Building a superpotential for the Pöschl–Teller well, one function at a time

In the continuum in three dimensions, H = −∇² + V(r) (ħ = 1, mass ½), with V(r) = −42 sech²(r). Bound the lowest level E with ℓ = 1 and with ℓ = 2 by factorizing H. Errors are relative to the binding energy.

Bounds are rounded outwards (lower ones down, upper ones up). Errors come from the printed numbers, unless stated otherwise.

For ℓ = 1 and any φ(r), let A = d/dr − 2/r + φ. On reduced radial functions H = A†A + L, where L = V + φ′ + 4φ/r − φ², so E ≥ inf L (Barta), as A†A ≥ 0. If the solution of Au = 0 has a finite norm and energy, it gives the upper bound ⟨L⟩. Maximizing inf L is a convex problem. Of 27 candidate terms, each step adds the one that does best and can be rounded and proved in interval arithmetic, with near ties going to the shorter formula. A few of the others, picked by rank, are compared with it, using unrounded and uncertified optima. The tables give each step's bounds, L at a few radii, and the time to round and prove the lower bound. Errors are measured from the middle of the node count's interval.

1. Alone, r e^(−0.5r) leaves an error of 2.0%. Using r e^(−0.25r²) instead would make it 2.5 times as large, and using r/(1 + r²) instead would make it 5.5 times as large. With φ = 6.39r e^(−0.5r), L = 31.95e^(−0.5r) − 3.195r e^(−0.5r) − 40.8321r²e^(−r) − 42 sech²(r) ≥ −15.71, tightest at r ≈ 0.61.
2. Adding r e^(−0.25r²) removes 74% of the error. That gain would be 30% as large with r e^(−5r), under 1% with 1/√r and under 1% with a constant. With φ = 3.4r e^(−0.5r) + 2.397r e^(−0.25r²), L = 17e^(−0.5r) − 1.7r e^(−0.5r) − 11.56r²e^(−r) − 42 sech²(r) + 11.985e^(−0.25r²) − 1.1985r²e^(−0.25r²) − 16.2996r²e^(−0.25r(2 + r)) − 5.745609r²e^(−0.5r²) ≥ −15.485, tightest at r ≈ 0.54 and 1.3.
3. Adding r/√(1 + r²) removes 68% of the error. That gain would be 66% as large with r/(1 + r²), under 1% with 1/√r and under 1% with a constant. With φ = −0.3r e^(−0.5r) + 1.9r e^(−0.25r²) + 3.7156r/√(1 + r²), φ′ = 0.15(r − 2)e^(−0.5r) + 0.95(2 − r²)e^(−0.25r²) + 3.7156/(1 + r²)^(3/2) and L ≥ −15.43, tightest at r ≈ 0.55 and 1.3.
4. Adding r e^(−r²) removes 43% of the error. That gain would be 94% as large with r e^(−2r). With φ = −0.24r e^(−0.5r) + 2.3r e^(−0.25r²) + 3.177r/√(1 + r²) + 0.0795r e^(−r²), φ′ = 0.12(r − 2)e^(−0.5r) + 1.15(2 − r²)e^(−0.25r²) + 3.177/(1 + r²)^(3/2) + 0.0795(1 − 2r²)e^(−r²) and L ≥ −15.419, tightest at r ≈ 0, 0.59 and 1.1.
5. Adding r/(4 + r²) removes 98% of the error. That gain would be 96% as large with r e^(−r). With φ = −0.01r e^(−0.5r) + 0.08r e^(−0.25r²) + 0.802r/√(1 + r²) + 0.5875r e^(−r²) + 15.4384r/(4 + r²), φ′ = 0.005(r − 2)e^(−0.5r) + 0.04(2 − r²)e^(−0.25r²) + 0.802/(1 + r²)^(3/2) + 0.5875(1 − 2r²)e^(−r²) − 15.4384(2 + r)(r − 2)/(4 + r²)² and L ≥ −15.40477, tightest at r ≈ 0.51 and 0.90.

A validated node count gives −15.4044900 < E < −15.4044899.
step | lower | error | upper | error | L(0.2) | L(0.47) | L(0.71) | L(1) | L(2) | time
1 | −15.71 | 2.0% | u ∉ L² | – | −13.37 | −15.50 | −15.64 | −15.22 | −15.67 | 20 ms
2 | −15.485 | 0.52% | u ∉ L² | – | −14.659 | −15.463 | −15.425 | −15.395 | −13.51 | 40 ms
3 | −15.43 | 0.17% | −15.404431 | 0.00038% | −15.353 | −15.424 | −15.411 | −15.382 | −14.588 | 0.2 s
4 | −15.419 | 0.094% | −15.40419 | 0.0019% | −15.359 | −15.411 | −15.414 | −15.414 | −13.83 | 0.1 s
5 | −15.40477 | 0.0018% | −15.40448914 | 5.3×10⁻⁶% | −15.40273 | −15.40472 | −15.40463 | −15.40467 | −15.3225 | 0.1 s

Refitting without one term multiplies the final unrounded error by 1.2 (r e^(−0.5r)), 2.1 (r e^(−0.25r²)), 8.5 (r/√(1 + r²)), 60 (r e^(−r²)) and 52 (r/(4 + r²)). At step 2 the dual optimum (uncertified), the lowest-energy distribution that these terms can't rule out, puts probabilities 0.70 and 0.30 at r ≈ 0.535 and 1.27. Its ⟨r⟩ ≈ 0.756 and ⟨V⟩ ≈ −25.8 compare with the true 0.737 and −25.8.

For ℓ = 2, L = V + φ′ + 6φ/r − φ².

1. Alone, r e^(−0.5r) leaves an error of 12%. Using r e^(−0.25r²) instead would make it 1.2 times as large, and using r/(1 + r²) instead would make it 1.9 times as large. With φ = 5.65r e^(−0.5r), L = 39.55e^(−0.5r) − 2.825r e^(−0.5r) − 31.9225r²e^(−r) − 42 sech²(r) ≥ −8.19, tightest at r ≈ 0.54 and 2.5.
2. Adding r/√(4 + r²) removes 78% of the error. That gain would be 93% as large with r e^(−r). With φ = 7.4r e^(−0.5r) − 2r/√(4 + r²), L = −14/√(4 + r²) + 51.8e^(−0.5r) − 3.7r e^(−0.5r) − 4r²/(4 + r²) + 29.6r²e^(−0.5r)/√(4 + r²) + 2r²/(4 + r²)^(3/2) − 54.76r²e^(−r) − 42 sech²(r) ≥ −7.53, tightest at r ≈ 0.84.
3. Adding r e^(−4r²) removes 87% of the error. That gain would be 60% as large with r/(4 + r²). With φ = 7.5r e^(−0.5r) − 2.158r/√(4 + r²) − 0.76r e^(−4r²), φ′ = 3.75(2 − r)e^(−0.5r) − 8.632/(4 + r²)^(3/2) + 0.76(8r² − 1)e^(−4r²) and L ≥ −7.369, tightest at r ≈ 0.46, 0.93 and 1.8.

A validated node count gives −7.3447 < E < −7.3446.
step | lower | error | upper | error | L(0.4) | L(0.67) | L(0.95) | L(1.3) | L(2) | time
1 | −8.19 | 12% | u ∉ L² | – | −7.90 | −8.02 | −7.23 | −6.79 | −7.78 | 20 ms
2 | −7.53 | 2.5% | u ∉ L² | – | −5.69 | −7.36 | −7.49 | −7.36 | −7.47 | 30 ms
3 | −7.369 | 0.33% | u ∉ L² | – | −7.346 | −7.336 | −7.368 | −7.317 | −7.310 | 70 ms

At step 2 the dual optimum (uncertified), the lowest-energy distribution that these terms can't rule out, puts probabilities 0.84 and 0.16 at r ≈ 0.838 and 1.87. Its ⟨r⟩ ≈ 1.00 and ⟨V⟩ ≈ −19.3 compare with the true 0.988 and −19.1.